Turning an unconverged T2′ solve into a rigorous bound

Example 1: carbonyl sulfide with its O–C bond stretched to 1.30 Å, in 6-31G**

Carbonyl sulfide (COS, SMILES O=C=S), with its O–C bond stretched from 1.15 to 1.30 Å. Its nuclei are fixed at these points, in Å:
O 0 0 1.774
C 0 0 0.474
S 0 0 −1.065
We keep 16 electrons in 39 localized RHF/6-31G** orbitals, and freeze 14 core electrons. Filled in Hartree–Fock: 1 = sp(O), 2 = σ(O–C), 3 = πx(O–C), 4 = πy(O–C), 5 = σ(C–S), 6 = πx(C–S), 7 = πy(C–S), 8 = s(S). Empty: 9 = σ*(O–C), 10 = πx*(O–C–S), 11 = πy*(O–C–S), 12 = σ*(C–S). Outer (empty, and beyond the valence shells): 13–21 = s, px, py, pz, dxy, dyz, dz², dxz, dx²−y² on O; 22–30 = s, px, py, pz, dxy, dyz, dz², dxz, dx²−y² on C; 31–39 = s, px, py, pz, dxy, dyz, dz², dxz, dx²−y² on S.

H is the Hamiltonian in these orbitals, defined by its integrals rounded to doubles, and E₀ is its lowest singlet energy, in this finite basis and not the continuum. Energies are in millihartree, measured from the Hartree–Fock energy, rounded to −510.21352 hartree. Hartree–Fock means the solution that our iterations reach, which need not be the lowest. Bounds are proved, rounding errors included, and other numbers are only computed. The bounds are rounded outwards, and the windows between them come from the printed numbers. A solve can stop short of its optimum, usually by under 0.1 millihartree, so two solves of the same program can differ slightly.

A lower bound L comes from a semidefinite program that writes H − L as a sum of squares, plus terms that vanish at this electron number and spin. The P, Q and G conditions supply the squares O†O in which O is a sum of terms a_p a_q (P), of terms a†_p a†_q (Q), or of terms a†_p a_q and a constant (G). The T2′ condition supplies (C + u)†(C + u) + (C + v)(C + v)†, whose three-body parts cancel. Here C is a sum of cubic terms a†_p a_q a_r, and u and v are sums of single annihilators. We use the doublet part of T2′, in which C has spin ½ and is a sum of terms E_pq a_r, where E_pq = a†_p↑ a_q↑ + a†_p↓ a_q↓. The dual program minimizes the energy over one- and two-electron density matrices that give the vanishing terms a zero mean and no allowed square a negative one. No real state need have these relaxed density matrices.

An upper bound comes from a trial state, for which we try two or more choices of orbitals and starting point, suggested by a rough solve with T2′, and keep the most promising. Apart from the bound, we compute the state's second-order perturbation correction, from a random sample of its terms if there are too many to sum.

A selected-CI trial state of about 2 million determinants in localized orbitals gives E₀ ≤ −459.6, and second-order perturbation theory would lower its energy by 9.6. P, Q and G give E₀ ≥ −616.5, so the window between the bounds is 156.9 wide.

An iterative solver never satisfies the identity exactly. Any coefficients prove some bound. Subtract the Q, G and T2′ squares and the vanishing terms from H, choosing the latter so that no one-electron part is left. What remains is a constant c plus a sum over pairs of electrons of one two-electron operator K, which in an exact certificate would be the Gram matrix of the P squares. Each pair contributes at least K's lowest eigenvalue λ for its spin. A singlet of N = 16 electrons has N(N + 2)/8 = 36 singlet pairs and 3N(N − 2)/8 = 84 triplet pairs. So E₀ ≥ c + 36 λ(singlet) + 84 λ(triplet). In the tables we round c and each λ down, and work out that bound from them.

We add T2′, and solve with an augmented Lagrangian method that works on the squares' coefficients directly. It penalizes the identity's squared error, its Lagrange multipliers are the density matrices, and each step is one quasi-Newton update. We stop after various numbers of steps. The energy of the density matrices is no bound, as they aren't yet feasible or optimal.
steps | energy of the density matrices | c | λ(singlet) | λ(triplet) | E₀ ≥
20 | −459.3 | −1533.80 | −65.1 | −36.6 | −6951.8
45 | −478.1 | −659.75 | −12.9 | −5.09 | −1551.8
75 | −475.7 | −490.90 | −3.87 | −1.65 | −768.9
115 | −476.8 | −476.45 | −4.08 | −0.781 | −689.0
165 | −474.3 | −477.70 | −3.19 | −0.683 | −650.0
225 | −475.7 | −476.36 | −4.07 | −0.429 | −659.0
380 | −477.4 | −476.54 | −0.682 | −0.0504 | −505.4
620 | −477.4 | −475.98 | −0.862 | −0.0696 | −512.9
860 | −476.9 | −477.20 | −0.927 | −0.0403 | −514.0

Look at step 165, where the eigenvalues cost about 36·3.19 + 84·0.683 = 172.2. That assumes that every pair sits in K's lowest eigenvector. Here are its three lowest for each spin, with their largest components on pairs of orbitals, and the number of pairs that the trial state has in each.
spin | eigenvalue | largest components | pairs in the trial state
singlet | −3.19 | 0.48 (29,9) − 0.29 (28,10) − 0.29 (30,10) | 0.000
singlet | −2.89 | 0.30 (23,14) − 0.26 (22,13) − 0.24 (25,22) | 0.000
singlet | −2.84 | 0.33 (28,22) + 0.23 (30,9) + 0.22 (34,28) | 0.000
triplet | −0.683 | 0.45 (14,1) − 0.37 (3,1) − 0.30 (9,3) | 0.51
triplet | −0.678 | 0.42 (4,3) + 0.42 (14,4) − 0.41 (15,3) | 0.52
triplet | −0.678 | 0.42 (15,1) − 0.34 (4,1) − 0.32 (9,4) | 0.45

One remedy bounds the remainder with P, Q and G in place of P alone. We hold that step's T2′ squares fixed, multiply their sum by a factor θ, and solve the cheaper program for the other squares. Taking θ below 1 leaves a share of H to absorb the error. For an exact certificate it would cost at most (1 − θ) times the gain of T2′ over P, Q and G.
θ | E₀ ≥ | window
1 | −500.2 | 40.6
0.995 | −478.0 | 18.4
0.99 | −478.3 | 18.7
0.97 | −480.2 | 20.6
0.9 | −488.2 | 28.6

Another remedy repairs the identity. From step 165 we stop optimizing the bound, and only minimize the identity's squared error over the coefficients of all the squares.
repair steps | c | λ(singlet) | λ(triplet) | E₀ ≥
2 | −474.66 | −2.13 | −0.412 | −586.0
5 | −477.58 | −0.869 | −0.0870 | −516.2
10 | −477.78 | −0.0776 | −0.0230 | −482.6
20 | −477.29 | −0.0088 | −0.0036 | −478.0
40 | −477.25 | −0.0001 | −0.0001 | −477.3

Such a direct repair can cost the bound more than it needs to. A gradual one first goes on optimizing with the density matrices held fixed, while it raises the penalty on the error in three stages of 40 steps. Here are both, from each stop. From the 30th repair step on we check the bound now and then, until the error is negligible or we reach 300 steps, and give the best.
steps | E₀ ≥, after a direct repair | after a gradual one
20 | −613.8 | −481.8
45 | −486.6 | −479.2
75 | −478.7 | −478.1
115 | −477.8 | −477.6
165 | −477.3 | −477.2
225 | −477.1 | −477.1
380 | −477.0 | −477.0
620 | −477.0 | −477.0
860 | −476.9 | −476.9
A converged solve gives E₀ ≥ −477.0, a window of 17.4.

Example 2: performic acid with its O1–C–O3–O4 dihedral at 0°, in 6-31G

The definitions and methods carry over from above, with every symbol now referring to this example.

Performic acid (CH₂O₃, SMILES O=COO, with its heavy atoms numbered from the left), with its O1–C–O3–O4 dihedral at 0°. Its nuclei are fixed at these points, in Å:
O1 0.213 −0.624 −1.228
C 0.136 0.463 −0.735
O3 −0.09 0.706 0.542
O4 −0.239 −0.459 1.311
H5 0.237 1.429 −1.246
H6 −0.129 −1.184 0.654
We keep 24 electrons in 36 localized RHF/6-31G orbitals, and freeze 8 core electrons. Filled in Hartree–Fock: 1 = sp(O1), 2 = p(O1), 3 = σ(O1–C), 4 = π(O1–C), 5 = σ(C–O3), 6 = σ(C–H5), 7 = sp(O3), 8 = p(O3), 9 = σ(O3–O4), 10 = sp(O4), 11 = p(O4), 12 = σ(O4–H6). Empty: 13 = σ*(O1–C), 14 = π*(O1–C), 15 = σ*(C–O3), 16 = σ*(C–H5), 17 = σ*(O3–O4), 18 = σ*(O4–H6). Outer (empty, and beyond the valence shells): 19–22 = s, px, py, pz on O1; 23–26 = s, px, py, pz on C; 27–30 = s, px, py, pz on O3; 31–34 = s, px, py, pz on O4; 35 = s on H5; 36 = s on H6.

Energies are in millihartree, measured from the Hartree–Fock energy, rounded to −263.37404 hartree.

A selected-CI trial state of about 1 million determinants in localized orbitals gives E₀ ≤ −471.3, and second-order perturbation theory would lower its energy by 14.2. P, Q and G give E₀ ≥ −625.5, so the window between the bounds is 154.2 wide.

A singlet of N = 24 electrons has N(N + 2)/8 = 78 singlet pairs and 3N(N − 2)/8 = 198 triplet pairs. So E₀ ≥ c + 78 λ(singlet) + 198 λ(triplet).

We add T2′, and solve with an augmented Lagrangian method that works on the squares' coefficients directly. We stop after various numbers of steps.
steps | energy of the density matrices | c | λ(singlet) | λ(triplet) | E₀ ≥
20 | −504.5 | −1398.61 | −42.8 | −25.3 | −9746.5
45 | −494.6 | −699.89 | −16.8 | −4.27 | −2855.8
75 | −496.2 | −490.75 | −13.7 | −2.40 | −2034.6
115 | −493.4 | −474.75 | −5.08 | −1.13 | −1094.8
165 | −493.3 | −489.07 | −3.71 | −0.962 | −969.0
225 | −492.3 | −483.32 | −2.76 | −0.451 | −787.9
380 | −492.9 | −493.18 | −0.676 | −0.0643 | −558.7

Look at step 75, where the eigenvalues cost about 78·13.7 + 198·2.40 = 1543.8.
spin | eigenvalue | largest components | pairs in the trial state
singlet | −13.7 | 0.99 (11,11) + 0.08 (32,11) − 0.08 (11,8) | 0.98
singlet | −8.03 | 0.95 (11,10) − 0.19 (12,11) + 0.14 (10,10) | 0.96
singlet | −7.37 | 0.93 (10,10) − 0.25 (12,10) − 0.14 (11,10) | 0.97
triplet | −2.40 | 0.79 (11,4) − 0.43 (14,11) + 0.20 (20,11) | 1.87
triplet | −2.29 | 0.50 (19,11) − 0.43 (21,11) + 0.39 (11,1) | 0.74
triplet | −1.96 | 0.58 (17,16) − 0.53 (17,6) − 0.33 (35,17) | 0.090

One remedy bounds the remainder with P, Q and G in place of P alone.
θ | E₀ ≥ | window
1 | −574.6 | 103.3
0.99 | −518.2 | 46.9
0.97 | −506.5 | 35.2
0.95 | −505.4 | 34.1
0.8 | −519.3 | 48.0

Another remedy repairs the identity. From step 75 we stop optimizing the bound, and only minimize the identity's squared error over the coefficients of all the squares.
repair steps | c | λ(singlet) | λ(triplet) | E₀ ≥
2 | −498.67 | −6.65 | −1.68 | −1350.1
5 | −505.00 | −2.43 | −0.997 | −892.0
10 | −502.55 | −0.916 | −0.328 | −639.0
20 | −495.82 | −0.119 | −0.0365 | −512.4
40 | −495.96 | −0.0008 | −0.0004 | −496.2
80 | −495.96 | −0.0001 | −0.0001 | −496.0

steps | E₀ ≥, after a direct repair | after a gradual one
20 | −573.7 | −500.7
45 | −502.5 | −495.0
75 | −496.0 | −493.9
115 | −493.6 | −493.2
165 | −493.0 | −492.9
225 | −492.8 | −492.8
380 | −492.7 | −492.7
A converged solve gives E₀ ≥ −492.7, a window of 21.4.

Example 3: disulfur monoxide with its O–S2–S3 angle at 155°, in 6-31G

The definitions and methods carry over from above, with every symbol now referring to this example.

Disulfur monoxide (OS₂, SMILES O=S=S, with its heavy atoms numbered from the left), with its O–S2–S3 angle set to 155°. Its nuclei are fixed at these points, in Å:
O −1.224 −1.425 0
S2 −0.106 −0.505 0
S3 0.717 1.218 0
We keep 18 electrons in 24 localized RHF/6-31G orbitals, and freeze 22 core electrons. Filled in Hartree–Fock: 1 = s(O), 2 = p(O), 3 = σ(O–S2), 4 = πz(O–S2), 5 = sp(S2), 6 = σ(S2–S3), 7 = πz(S2–S3), 8 = s(S3), 9 = p(S3). Empty: 10 = σ*(O–S2), 11 = πz*(O–S2–S3), 12 = σ*(S2–S3). Outer (empty, and beyond the valence shells): 13–16 = s, px, py, pz on O; 17–20 = s, px, py, pz on S2; 21–24 = s, px, py, pz on S3.

Energies are in millihartree, measured from the Hartree–Fock energy, rounded to −869.53665 hartree.

A selected-CI trial state of about 1 million determinants in natural orbitals gives E₀ ≤ −293.0, and second-order perturbation theory would lower its energy by 6.3. P, Q and G give E₀ ≥ −386.9, so the window between the bounds is 93.9 wide.

A singlet of N = 18 electrons has N(N + 2)/8 = 45 singlet pairs and 3N(N − 2)/8 = 108 triplet pairs. So E₀ ≥ c + 45 λ(singlet) + 108 λ(triplet).

We add T2′, and solve with an augmented Lagrangian method that works on the squares' coefficients directly. We stop after various numbers of steps.
steps | energy of the density matrices | c | λ(singlet) | λ(triplet) | E₀ ≥
20 | −270.1 | −963.48 | −68.4 | −31.5 | −7443.5
45 | −291.4 | −508.55 | −19.3 | −7.19 | −2153.6
75 | −301.5 | −335.57 | −7.93 | −2.19 | −929.0
115 | −302.4 | −307.89 | −3.97 | −1.30 | −627.0
165 | −303.3 | −307.56 | −1.73 | −0.491 | −438.5
225 | −305.1 | −302.77 | −1.07 | −0.291 | −382.4
380 | −303.5 | −305.04 | −1.06 | −0.177 | −371.9
620 | −303.5 | −303.48 | −0.197 | −0.0223 | −314.8

Look at step 45, where the eigenvalues cost about 45·19.3 + 108·7.19 = 1645.0.
spin | eigenvalue | largest components | pairs in the trial state
singlet | −19.3 | 0.61 (11,11) − 0.32 (7,7) + 0.30 (11,7) | 0.61
singlet | −14.8 | 0.57 (12,12) − 0.48 (12,10) − 0.41 (11,11) | 0.15
singlet | −14.0 | 0.78 (12,11) − 0.46 (11,10) + 0.21 (17,11) | 0.13
triplet | −7.19 | 0.56 (12,11) + 0.46 (11,10) + 0.34 (11,3) | 0.31
triplet | −6.40 | 0.45 (12,11) − 0.33 (11,3) + 0.31 (10,4) | 0.39
triplet | −5.44 | 0.47 (10,2) − 0.40 (12,9) + 0.32 (12,5) | 0.17

One remedy bounds the remainder with P, Q and G in place of P alone.
θ | E₀ ≥ | window
1 | −606.2 | 313.2
0.995 | −582.4 | 289.4
0.97 | −511.6 | 218.6
0.9 | −435.7 | 142.7
0.8 | −385.8 | 92.8

Another remedy repairs the identity. From step 45 we stop optimizing the bound, and only minimize the identity's squared error over the coefficients of all the squares.
repair steps | c | λ(singlet) | λ(triplet) | E₀ ≥
2 | −441.86 | −15.4 | −5.81 | −1762.4
5 | −376.28 | −8.89 | −3.92 | −1199.7
10 | −333.99 | −3.27 | −1.37 | −629.1
20 | −341.32 | −0.461 | −0.124 | −375.5
40 | −340.14 | −0.0035 | −0.0022 | −340.6
80 | −340.11 | −0.0001 | −0.0001 | −340.2

steps | E₀ ≥, after a direct repair | after a gradual one
20 | −410.5 | −307.0
45 | −340.2 | −305.4
75 | −311.8 | −304.6
115 | −305.1 | −304.2
165 | −304.1 | −303.9
225 | −303.8 | −303.8
380 | −303.6 | −303.6
620 | −303.6 | −303.6
A converged solve gives E₀ ≥ −303.6, a window of 10.6.

Example 4: dimethyl peroxide with its C1–O2–O3–C4 dihedral at 0°, in the valence orbitals of 6-31G

The definitions and methods carry over from above, with every symbol now referring to this example.

Dimethyl peroxide (C₂H₆O₂, SMILES COOC, with its heavy atoms numbered from the left), turned about its O2–O3 bond so that the dihedral C1–O2–O3–C4 is 0° (from 113°). Its nuclei are fixed at these points, in Å:
C1 0.839 −0.86 −0.562
O2 0.497 −0.509 0.754
O3 −0.497 0.509 0.754
C4 −0.839 0.86 −0.562
H5 1.28 −0.018 −1.106
H6 −0.028 −1.236 −1.111
H7 1.578 −1.651 −0.445
H8 −1.578 1.651 −0.445
H9 0.028 1.236 −1.111
H10 −1.28 0.018 −1.106
We keep 26 electrons in 22 localized RHF/6-31G valence orbitals, freeze 8 core electrons and leave out everything beyond the span of the intrinsic atomic orbitals (built on a minimal ANO-RCC basis). Filled in Hartree–Fock: 1 = σ(C1–O2), 2 = σ(C1–H5), 3 = σ(C1–H6), 4 = σ(C1–H7), 5 = sp(O2), 6 = p(O2), 7 = σ(O2–O3), 8 = sp(O3), 9 = p(O3), 10 = σ(O3–C4), 11 = σ(C4–H8), 12 = σ(C4–H9), 13 = σ(C4–H10). Empty: 14 = σ*(C1–O2), 15 = σ*(C1–H5), 16 = σ*(C1–H6), 17 = σ*(C1–H7), 18 = σ*(O2–O3), 19 = σ*(O3–C4), 20 = σ*(C4–H8), 21 = σ*(C4–H9), 22 = σ*(C4–H10).

Energies are in millihartree, measured from the Hartree–Fock energy, rounded to −228.68555 hartree.

A selected-CI trial state of about 1 million determinants in localized orbitals gives E₀ ≤ −239.9, and second-order perturbation theory would lower its energy by 0.52. P, Q and G give E₀ ≥ −314.9, so the window between the bounds is 75.0 wide.

A singlet of N = 26 electrons has N(N + 2)/8 = 91 singlet pairs and 3N(N − 2)/8 = 234 triplet pairs. So E₀ ≥ c + 91 λ(singlet) + 234 λ(triplet).

We add T2′, and solve with an augmented Lagrangian method that works on the squares' coefficients directly. We stop after various numbers of steps.
steps | energy of the density matrices | c | λ(singlet) | λ(triplet) | E₀ ≥
20 | −233.2 | −1007.00 | −41.9 | −12.3 | −7698.1
45 | −241.6 | −387.02 | −10.5 | −2.90 | −2021.2
75 | −242.4 | −247.06 | −3.20 | −1.68 | −931.4
115 | −242.6 | −232.11 | −2.63 | −0.744 | −645.6
165 | −242.7 | −240.96 | −2.72 | −0.755 | −665.2
225 | −242.6 | −241.80 | −1.05 | −0.366 | −423.0
380 | −242.6 | −242.65 | −0.157 | −0.0609 | −271.2

Look at step 115, where the eigenvalues cost about 91·2.63 + 234·0.744 = 413.4.
spin | eigenvalue | largest components | pairs in the trial state
singlet | −2.63 | 0.64 (18,6) − 0.49 (7,6) + 0.28 (9,5) | 0.51
singlet | −1.60 | 0.40 (9,7) + 0.39 (10,6) + 0.33 (6,6) | 0.79
singlet | −1.40 | 0.57 (10,6) + 0.35 (9,1) + 0.29 (19,6) | 0.83
triplet | −0.744 | 0.56 (18,6) + 0.39 (9,7) + 0.36 (20,6) | 1.04
triplet | −0.629 | 0.65 (20,6) + 0.38 (7,6) − 0.34 (9,7) | 1.25
triplet | −0.542 | 0.54 (18,6) − 0.44 (20,6) + 0.39 (7,6) | 1.00

One remedy bounds the remainder with P, Q and G in place of P alone.
θ | E₀ ≥ | window
1 | −246.4 | 6.5
0.995 | −243.7 | 3.8
0.99 | −243.7 | 3.8
0.97 | −244.4 | 4.5
0.95 | −245.5 | 5.6

Another remedy repairs the identity. From step 115 we stop optimizing the bound, and only minimize the identity's squared error over the coefficients of all the squares.
repair steps | c | λ(singlet) | λ(triplet) | E₀ ≥
2 | −237.80 | −1.11 | −0.411 | −435.0
5 | −241.79 | −0.313 | −0.0958 | −292.7
10 | −242.91 | −0.0419 | −0.0199 | −251.4
20 | −242.79 | −0.0010 | −0.0004 | −243.0
40 | −242.79 | −0.0001 | −0.0001 | −242.9

steps | E₀ ≥, after a direct repair | after a gradual one
20 | −266.0 | −243.7
45 | −244.6 | −243.1
75 | −243.1 | −242.9
115 | −242.8 | −242.8
165 | −242.7 | −242.7
225 | −242.7 | −242.7
380 | −242.7 | −242.7
A converged solve gives E₀ ≥ −242.7, a window of 2.8.

Example 5: the sulfonium ion with the three bonds at S each 32° out of plane, in 6-31G**

The definitions and methods carry over from above, with every symbol now referring to this example.

The sulfonium ion (H₃S⁺, SMILES [SH3+]), with the three bonds at S each 32° out of plane. Its nuclei are fixed at these points, in Å:
S 0 0.113 0
H2 −0.575 −0.605 −0.995
H3 1.149 −0.605 0
H4 −0.575 −0.605 0.995
We keep 8 electrons in 28 localized RHF/6-31G** orbitals, and freeze 10 core electrons. Filled in Hartree–Fock: 1 = sp(S), 2 = σ(S–H2), 3 = σ(S–H3), 4 = σ(S–H4). Empty: 5 = σ*(S–H2), 6 = σ*(S–H3), 7 = σ*(S–H4). Outer (empty, and beyond the valence shells): 8–16 = s, px, py, pz, dxy, dyz, dz², dxz, dx²−y² on S; 17–20 = s, px, py, pz on H2; 21–24 = s, px, py, pz on H3; 25–28 = s, px, py, pz on H4.

Energies are in millihartree, measured from the Hartree–Fock energy, rounded to −398.95017 hartree.

A selected-CI trial state of about 500,000 determinants in natural orbitals gives E₀ ≤ −167.3, and second-order perturbation theory would lower its energy by 0.38. P, Q and G give E₀ ≥ −205.0, so the window between the bounds is 37.7 wide.

A singlet of N = 8 electrons has N(N + 2)/8 = 10 singlet pairs and 3N(N − 2)/8 = 18 triplet pairs. So E₀ ≥ c + 10 λ(singlet) + 18 λ(triplet).

We add T2′, and solve with an augmented Lagrangian method that works on the squares' coefficients directly. We stop after various numbers of steps.
steps | energy of the density matrices | c | λ(singlet) | λ(triplet) | E₀ ≥
20 | −159.2 | −630.66 | −47.8 | −12.7 | −1337.3
45 | −168.9 | −204.54 | −8.70 | −2.41 | −335.0
75 | −168.9 | −172.42 | −3.07 | −0.659 | −215.0
115 | −171.1 | −167.40 | −5.36 | −0.555 | −231.0
165 | −170.1 | −167.80 | −4.42 | −0.332 | −218.0
225 | −169.6 | −166.88 | −6.42 | −0.220 | −235.1
380 | −168.6 | −168.67 | −0.858 | −0.0105 | −177.5

Look at step 75, where the eigenvalues cost about 10·3.07 + 18·0.659 = 42.6.
spin | eigenvalue | largest components | pairs in the trial state
singlet | −3.07 | 0.46 (24,3) + 0.24 (24,6) + 0.16 (26,4) | 0.001
singlet | −2.72 | 0.23 (14,12) + 0.21 (25,23) − 0.21 (23,3) | 0.000
singlet | −2.64 | 0.18 (28,9) − 0.18 (27,4) − 0.15 (27,13) | 0.001
triplet | −0.659 | 0.33 (6,2) − 0.32 (7,2) − 0.30 (6,1) | 0.097
triplet | −0.627 | 0.34 (5,3) − 0.31 (7,3) − 0.30 (6,4) | 0.063
triplet | −0.603 | 0.27 (8,6) − 0.20 (6,2) + 0.20 (21,6) | 0.022

One remedy bounds the remainder with P, Q and G in place of P alone.
θ | E₀ ≥ | window
1 | −177.9 | 10.6
0.995 | −170.1 | 2.8
0.97 | −170.0 | 2.7
0.95 | −170.5 | 3.2
0.8 | −175.5 | 8.2

Another remedy repairs the identity. From step 75 we stop optimizing the bound, and only minimize the identity's squared error over the coefficients of all the squares.
repair steps | c | λ(singlet) | λ(triplet) | E₀ ≥
2 | −171.06 | −0.885 | −0.129 | −182.3
5 | −169.33 | −0.120 | −0.0277 | −171.1
10 | −169.09 | −0.0056 | −0.0014 | −169.2
20 | −169.10 | −0.0001 | −0.0001 | −169.2

steps | E₀ ≥, after a direct repair | after a gradual one
20 | −187.2 | −169.7
45 | −169.7 | −169.2
75 | −169.1 | −169.0
115 | −168.9 | −168.8
165 | −168.8 | −168.8
225 | −168.7 | −168.7
380 | −168.7 | −168.7
A converged solve gives E₀ ≥ −168.7, a window of 1.4.

Example 6: ethynol, in 6-31G

The definitions and methods carry over from above, with every symbol now referring to this example.

Ethynol (C₂H₂O, SMILES C#CO, with its heavy atoms numbered from the left). Its nuclei are fixed at these points, in Å:
C1 0.022 −1.318 0
C2 −0.015 −0.123 0
O −0.105 1.178 0
H4 0.029 −2.364 0
H5 0.769 1.584 0
We keep 16 electrons in 28 localized RHF/6-31G orbitals, and freeze 6 core electrons. Filled in Hartree–Fock: 1 = σ(C1–C2), 2 = π(C1–C2), 3 = πz(C1–C2), 4 = σ(C1–H4), 5 = σ(C2–O), 6 = sp(O), 7 = pz(O), 8 = σ(O–H5). Empty: 9 = σ*(C1–C2), 10 = π*(C1–C2), 11 = πz*(C1–C2), 12 = σ*(C1–H4), 13 = σ*(C2–O), 14 = σ*(O–H5). Outer (empty, and beyond the valence shells): 15–18 = s, px, py, pz on C1; 19–22 = s, px, py, pz on C2; 23–26 = s, px, py, pz on O; 27 = s on H4; 28 = s on H5.

Energies are in millihartree, measured from the Hartree–Fock energy, rounded to −151.59764 hartree.

A selected-CI trial state of about 1 million determinants in localized orbitals gives E₀ ≤ −318.0, and second-order perturbation theory would lower its energy by 2.3. P, Q and G give E₀ ≥ −399.4, so the window between the bounds is 81.4 wide.

A singlet of N = 16 electrons has N(N + 2)/8 = 36 singlet pairs and 3N(N − 2)/8 = 84 triplet pairs. So E₀ ≥ c + 36 λ(singlet) + 84 λ(triplet).

We add T2′, and solve with an augmented Lagrangian method that works on the squares' coefficients directly. We stop after various numbers of steps.
steps | energy of the density matrices | c | λ(singlet) | λ(triplet) | E₀ ≥
20 | −314.4 | −998.86 | −44.3 | −26.7 | −4836.5
45 | −321.3 | −479.92 | −11.7 | −6.12 | −1415.2
75 | −327.9 | −320.60 | −3.24 | −0.981 | −519.7
115 | −325.1 | −309.76 | −2.53 | −0.787 | −467.0
165 | −324.0 | −316.38 | −1.82 | −0.441 | −419.0
225 | −323.6 | −319.86 | −2.18 | −0.407 | −432.6
380 | −323.2 | −323.47 | −0.418 | −0.0469 | −342.5

Look at step 75, where the eigenvalues cost about 36·3.24 + 84·0.981 = 199.0.
spin | eigenvalue | largest components | pairs in the trial state
singlet | −3.24 | 0.47 (19,14) + 0.33 (17,14) + 0.32 (15,14) | 0.001
singlet | −2.30 | 0.34 (28,10) − 0.33 (20,14) + 0.33 (14,2) | 0.005
singlet | −2.20 | 0.29 (15,12) − 0.22 (21,12) + 0.21 (28,9) | 0.009
triplet | −0.981 | 0.35 (11,6) + 0.35 (10,7) + 0.32 (14,7) | 0.21
triplet | −0.945 | 0.67 (6,4) + 0.30 (15,6) + 0.25 (9,6) | 1.53
triplet | −0.840 | 0.52 (18,6) − 0.43 (11,8) + 0.34 (14,7) | 0.28

One remedy bounds the remainder with P, Q and G in place of P alone.
θ | E₀ ≥ | window
1 | −346.5 | 28.5
0.995 | −331.3 | 13.3
0.99 | −327.9 | 9.9
0.98 | −326.2 | 8.2
0.95 | −327.4 | 9.4

Another remedy repairs the identity. From step 75 we stop optimizing the bound, and only minimize the identity's squared error over the coefficients of all the squares.
repair steps | c | λ(singlet) | λ(triplet) | E₀ ≥
2 | −326.94 | −1.85 | −0.627 | −446.3
5 | −325.99 | −0.415 | −0.116 | −350.7
10 | −324.24 | −0.0406 | −0.0154 | −327.0
20 | −324.08 | −0.0007 | −0.0002 | −324.2
40 | −324.08 | −0.0001 | −0.0001 | −324.1

steps | E₀ ≥, after a direct repair | after a gradual one
20 | −361.9 | −326.2
45 | −326.6 | −324.3
75 | −324.1 | −323.9
115 | −323.7 | −323.6
165 | −323.5 | −323.4
225 | −323.4 | −323.4
380 | −323.3 | −323.3
A converged solve gives E₀ ≥ −323.3, a window of 5.3.